Raising a lower bound with cutting planes, one fixed square at a time: 3 electrons in 3 orbitals of S₃⁺ as a chain with spacing 2.05 Å and an angle of 90°

S₃⁺, as a chain with spacing 2.05 Å and an angle of 90°. It lies in the yz plane. We keep 3 electrons in 3 localized ROHF/cc-pVDZ orbitals of the doublet, and freeze the other 44. Filled in the mean field: 1 = p(S1) − py(S2) − p(S3). Half filled: 2 = π(S1–S3). Empty: 3 = σ*(S1–S2).

Let a_p and b_p remove an up and a down electron from orbital p, and E_pq = a_p†a_q + b_p†b_q. Then H = Σ h_pq E_pq + ½ Σ (pq|rs) (E_pq E_rs − δ_qr E_ps) is defined by these rounded integrals, with h_pq = h_qp and (pq|rs) = (qp|rs) = (rs|pq). Any others are set to zero. That can drop small repulsion integrals, apart from their mean field, which we add to h. With that and the rounding, this H is only a model of the active space. Energies are in millihartree.
h11 = −1552, h22 = −1237, h33 = −1036, h13 = 25, h23 = 24
(11|11) = 408, (11|22) = 298, (11|33) = 352, (22|22) = 320, (22|33) = 295, (33|33) = 403
(12|12) = 46, (13|13) = 54, (23|23) = 23
(11|13) = −31, (11|23) = −2, (22|13) = 16, (22|23) = 2, (33|12) = 48, (33|13) = 10, (33|23) = 20
(12|13) = 19, (12|23) = 22, (13|23) = 23

E₀ is the lowest energy of this finite-basis H for 3 electrons with total spin 1/2. ⟨H⟩ is linear in the moments γ_pq = ⟨E_pq⟩ and Γ(pq|rs) = ⟨E_pq E_rs⟩ − δ_qr γ_ps, the spin-free one- and two-electron reduced density matrices (RDMs). As H is real, we can take the state to be real, with γ_pq = γ_qp and Γ(pq|rs) = Γ(rs|pq) = Γ(qp|sr). Minimizing ⟨H⟩ over all values of the moments that meet a chosen set of necessary conditions is a semidefinite program, and gives a lower bound (the variational 2-RDM method, or bootstrap).

Our operators are the excitations E_pq, the triplet excitations M_pq = √6 b_p†a_q, the singlet pairs S_pq = b_q a_p + b_p a_q, the triplet pairs T_pq = √6 a_q a_p, the hole pairs S† and T†, and c_p = √2 a_p and c†. The square roots only clear fractions. Averaging a state over all directions of its spin leaves γ and Γ unchanged, so we always do so, for trial states too. Then γ and Γ determine the averages of our operators' products. Normal ordering gives
⟨S_pq†S_rs⟩ = Γ(pr|qs) + Γ(ps|qr)
For holes, add 2δ_pq w_rs + 2δ_rs w_pq − δ_ps w_rq − δ_rq w_ps to each Γ(pq|rs), where w = δ − γ.

The N-representability conditions that we impose are:
- Sum rules, two for the number of electrons and one for the total spin: Σ γ_pp = 3, Σ_r Γ(pq|rr) = 2γ_pq and Σ Γ(pq|qp) = 0.
- Box bounds: 0 ≤ γ_pp ≤ 2, 0 ≤ Γ(pp|qq) ≤ 4, and any other γ is within ±1 and Γ within ±2.
- ⟨A†A⟩ ≥ 0 for each single operator A above.
- The square O†O has ⟨O†O⟩ ≥ 0 for every real combination O of the operators in a chosen basis, so that their moment matrix ⟨A†B⟩ is positive semidefinite. It has a block for each type of operator, and the constant 1 counts as type E. Complete blocks give the P (S, T), Q (S†, T†) and G (E, M) conditions.

This H is small enough to diagonalize, so we do that first. To make a trial state, we take the main kets of the exact lowest state, and optimize and round their amplitudes. This trial state, which we don't normalize, gives an upper bound. In its kets, pq creates the singlet pair a_p†b_q† + a_q†b_p†, pp creates a_p†b_p†, and a lone p creates a_p†.
ψ = 200|11 2⟩ − 11|33 2⟩ − 9|12 3⟩ + 6|33 1⟩ + 5|22 3⟩ − 3|13 2⟩ − 3|22 1⟩
Its energy is U ≈ −3388.664, and its correlation energy, counted from its first ket, is 5.7. The orbitals hold 1.99, 1.00 and 0.01 electrons. By the gap we mean U minus the lower bound, and by a gain or loss a rise or fall of the lower bound. We also solve with complete blocks beforehand, and use that bound and E₀ to judge our progress and decide when to stop.

We start with these operators in the basis:
Complete blocks: E, M, S, T
The bound is then −3390.661.

Instead of enlarging the basis, we now add cutting planes: single conditions ⟨O†O⟩ ≥ 0, in which O has up to 3 terms with fixed coefficients. The most violated cut on a few operators is the lowest eigenvector of their moment matrix at the minimizer. We also try 1 − θ times that matrix plus θ times the trial state's, which favours an O that nearly annihilates ψ. The eigenvectors are scaled and rounded to integers.

If the square averages to −v at the minimizer and to s in ψ, then moving the minimizer a fraction v/(v + s) of the way to ψ satisfies the cut. So its gain has the ceiling gap × v/(v + s). At each step we search all the operators, in the basis or not, for small sets that give a violated cut, and shortlist up to ten by cheap estimates that use ψ. We make their cuts for θ = 0, 0.5, 0.8 and 0.95, and discard any that the minimizer satisfies. We try the rest by solving again, and keep the best. Those that we show or work through are picked afterwards: the winner, and a random sample that favours cuts from the same set. Choices are made before rounding, and ties or very near ties are broken arbitrarily. Gains, losses and computed bounds follow from the rounded gaps, so a very small gain or loss shows as zero. Moments, matrix entries, weights and other diagnostics are each rounded from unrounded values, so they can disagree in the last digits, or show as zero when small. Numbers are computed in floating point unless they are called proved. Proved bounds are rounded outwards, and the windows between them come from the printed numbers, as do percentages. By the minimizer we mean the optimal moments, taken near their analytic centre if they aren't unique.

The dual solution is a certificate: it writes ⟨H⟩ as the bound plus nonnegative terms, such as weighted squares. A term's slack is its value in ψ, so the slacks add up to the gap and show where the bound, or ψ, falls short. In a tight certificate, an operator's square can therefore have a large weight only if the operator nearly annihilates ψ. A certificate's split into squares isn't unique, so squares that we quote in different places can come from different splits.

Step 1. The gap is 1.997. We try 9 cuts, and show 5.
The minimizer has Γ(12|12) = −0.09 (0.00 in ψ; coefficient 46 in ⟨H⟩, counting every term with this moment). For A = S11† and B = S22†,
⟨A†A⟩ = 4 − 4γ11 + 2Γ(11|11) = 0.02
⟨A†B⟩ = 2Γ(12|12) = −0.18, ⟨B†B⟩ = 4 − 4γ22 + 2Γ(22|22) = 0
In ψ, these entries are 0.0145; 0, 0.0036.
θ | O | ⟨O†O⟩ | in ψ | ceiling | gain
0 | A + B | −0.34 | 0.018 | 1.90 | 1.604
0.95 | 2B + A | −0.70 | 0.029 | 1.92 | 1.657
0.95 | 17 S11† + S33† | −0.71 | 0.73 | 0.98 | 0.037
0 | 5 S22† + S12† | −0.0083 | 0.13 | 0.120 | 0.001
0 | 3 S22† + S13† | −0.0065 | 0.024 | 0.43 | 0.010
We keep the square of 2 S22† + S11†. Since S11† puts an electron into the nearly full orbital 1, it nearly annihilates ψ, and its square averages to only 0.014 there.

Step 2. The gap is 0.340. We try 7 cuts, and show 4.
Terms with most slack, taking at most one from each block: the square of S22† + 0.5 S11† with weight 18 has 0.13; the square of M13 + 0.39 M11 + 0.37 M12 + 0.25 M23 + … with weight 78 has 0.09; the square of E12 + 0.88 E13 + 0.74 E33 − 1.19 + … with weight 57 has 0.06.
The minimizer has γ12 = 0.008 (0.011 in ψ; coefficient 0 in ⟨H⟩) and Γ(12|12) = −0.004 (0.000 in ψ; coefficient 46 in ⟨H⟩). For A = S22†, B = S11† and C = S12†,
⟨A†A⟩ = 4 − 4γ22 + 2Γ(22|22) = 0.0035
⟨A†B⟩ = 2Γ(12|12) = −0.00773, ⟨B†B⟩ = 4 − 4γ11 + 2Γ(11|11) = 0.017
⟨A†C⟩ = −2γ12 + 2Γ(12|22) = 0.00274, ⟨B†C⟩ = −2γ12 + 2Γ(11|12) = 0.0087, ⟨C†C⟩ = 2 − γ11 − γ22 + Γ(11|22) + Γ(12|21) = 0.0090
In ψ, these entries are 0.0036; 0, 0.0145; 0.0033, 0.0070, 0.0095.
θ | O | ⟨O†O⟩ | in ψ | ceiling | gain
0 | 3A + 2B − 2C | −0.060 | 0.033 | 0.219 | 0.079
0.5 | 4A − 3C + 2B | −0.089 | 0.038 | 0.238 | 0.079
0.95 | 3A − 2C + B | −0.030 | 0.017 | 0.217 | 0.042
0.5 | 15 S11† + 14 S22† + S33† | −1.9 | 1.3 | 0.202 | 0.072
We keep the square of 4 S22† − 3 S12† + 2 S11†. Since S12† puts an electron into the nearly full orbital 1, it nearly annihilates ψ, and its square averages to only 0.0095 there.

Step 3. The gap is 0.261. We try 4 cuts, and show 2.
Slack in each block or other part of the certificate, leaving out any that rounds to zero: E 0.064, M 0.117, S 0.033, cuts 0.047.
The minimizer has γ12 = 0.0094 (0.0114 in ψ; coefficient 0 in ⟨H⟩) and Γ(12|12) = −0.0025 (0.0000 in ψ; coefficient 46 in ⟨H⟩). For A = S22†, B = S11† and C = S12†,
⟨A†A⟩ = 4 − 4γ22 + 2Γ(22|22) = 0.0032
⟨A†B⟩ = 2Γ(12|12) = −0.00493, ⟨B†B⟩ = 4 − 4γ11 + 2Γ(11|11) = 0.0166
⟨A†C⟩ = −2γ12 + 2Γ(12|22) = 0.00085, ⟨B†C⟩ = −2γ12 + 2Γ(11|12) = 0.0082, ⟨C†C⟩ = 2 − γ11 − γ22 + Γ(11|22) + Γ(12|21) = 0.0089
In ψ, these entries are 0.0036; 0, 0.0145; 0.0033, 0.0070, 0.0095.
θ | O | ⟨O†O⟩ | in ψ | ceiling | gain
0 | 5A + 3B − 3C | −0.012 | 0.081 | 0.034 | 0.002
0 | 16 S11† + 16 S22† + S33† | −0.94 | 1.6 | 0.097 | 0.006
We keep the square of 16 S11† + 16 S22† + S33†. To see why S11† and S33† go together, note that S11†|33 2⟩ = S33†|11 2⟩. These kets have amplitudes −11 and 200 in ψ, so they cancel in S11† + 0.055 S33†. Its square averages to 0.0025 in ψ, against 0.014 for S11† alone.

Step 4. The gap is 0.255. We try 6 cuts, and show 4.
The minimizer has γ12 = 0.0087 (0.0114 in ψ; coefficient 0 in ⟨H⟩). For A = S11†, B = S12† and C = S33†,
⟨A†A⟩ = 4 − 4γ11 + 2Γ(11|11) = 0.01648
⟨A†B⟩ = −2γ12 + 2Γ(11|12) = 0.00855, ⟨B†B⟩ = 2 − γ11 − γ22 + Γ(11|22) + Γ(12|21) = 0.0090
⟨A†C⟩ = 2Γ(13|13) = −0.2309, ⟨B†C⟩ = 2Γ(13|23) = −0.0580, ⟨C†C⟩ = 4 − 4γ33 + 2Γ(33|33) = 3.97
In ψ, these entries are 0.01449; 0.00699, 0.00947; −0.2183, −0.0612, 3.97.
θ | O | ⟨O†O⟩ | in ψ | ceiling | gain
0 | 20A − 12B + C | −0.090 | 0.51 | 0.038 | 0.000
0.5 | 20A − 11B + C | −0.071 | 0.45 | 0.035 | 0.000
0.8 | 20A − 10B + C | −0.034 | 0.41 | 0.020 | 0.000
0 | 3 S13† − S11† + S12† | −0.0025 | 0.0065 | 0.071 | 0.004
We keep the square of 3 S13† − S11† + S12†.

With 4 cuts, the bound is −3388.915 and the gap is 0.251. We stop here, because our limited search finds no candidate that gains much, though a wider one might. These are the cuts' weights in the final certificate, and what each is now worth:
step | gain when added | weight now | loss if removed now
1 | 1.657 | 0 | 0.000
2 | 0.079 | 0.71 | 0.010
3 | 0.006 | 0.015 | 0.008
4 | 0.004 | 2.7 | 0.004
Putting the cuts' terms into the basis instead (5 more operators), so that the solver can choose the coefficients, leaves a gap of 0.178.

For comparison, we can always take the most violated cut that we find, with θ = 0. To offset the factors √6, we divide the violations in blocks M, T and T† by 3 before comparing them. That gives these cuts and gaps: S11† + S22† → 0.393; 15 S22† + 14 S11† + S33† → 0.270; 4 S22† − 3 S12† + 2 S11† → 0.257; 19 S22† + 17 S11† + S33† → 0.255. After as many cuts, the search above had 0.251.

Completing every block, which gives all of P, Q and G, would leave a gap of 0.109. Adding the T1 and T2 conditions as well, ⟨O†O + OO†⟩ ≥ 0 for every cubic O, would leave 0.006.

The sum-of-squares certificate for the conditions that we chose, rounded to rational numbers and verified in exact arithmetic, proves E₀ ≥ −3388.916.

With the trial state, we have proved −3388.916 ≤ E₀ ≤ −3388.664, a window of 0.252, or 4.4% of ψ's correlation energy. Our earlier diagonalization gave E₀ ≈ −3388.670, so the lower bound is off by 0.246 and the upper by 0.006.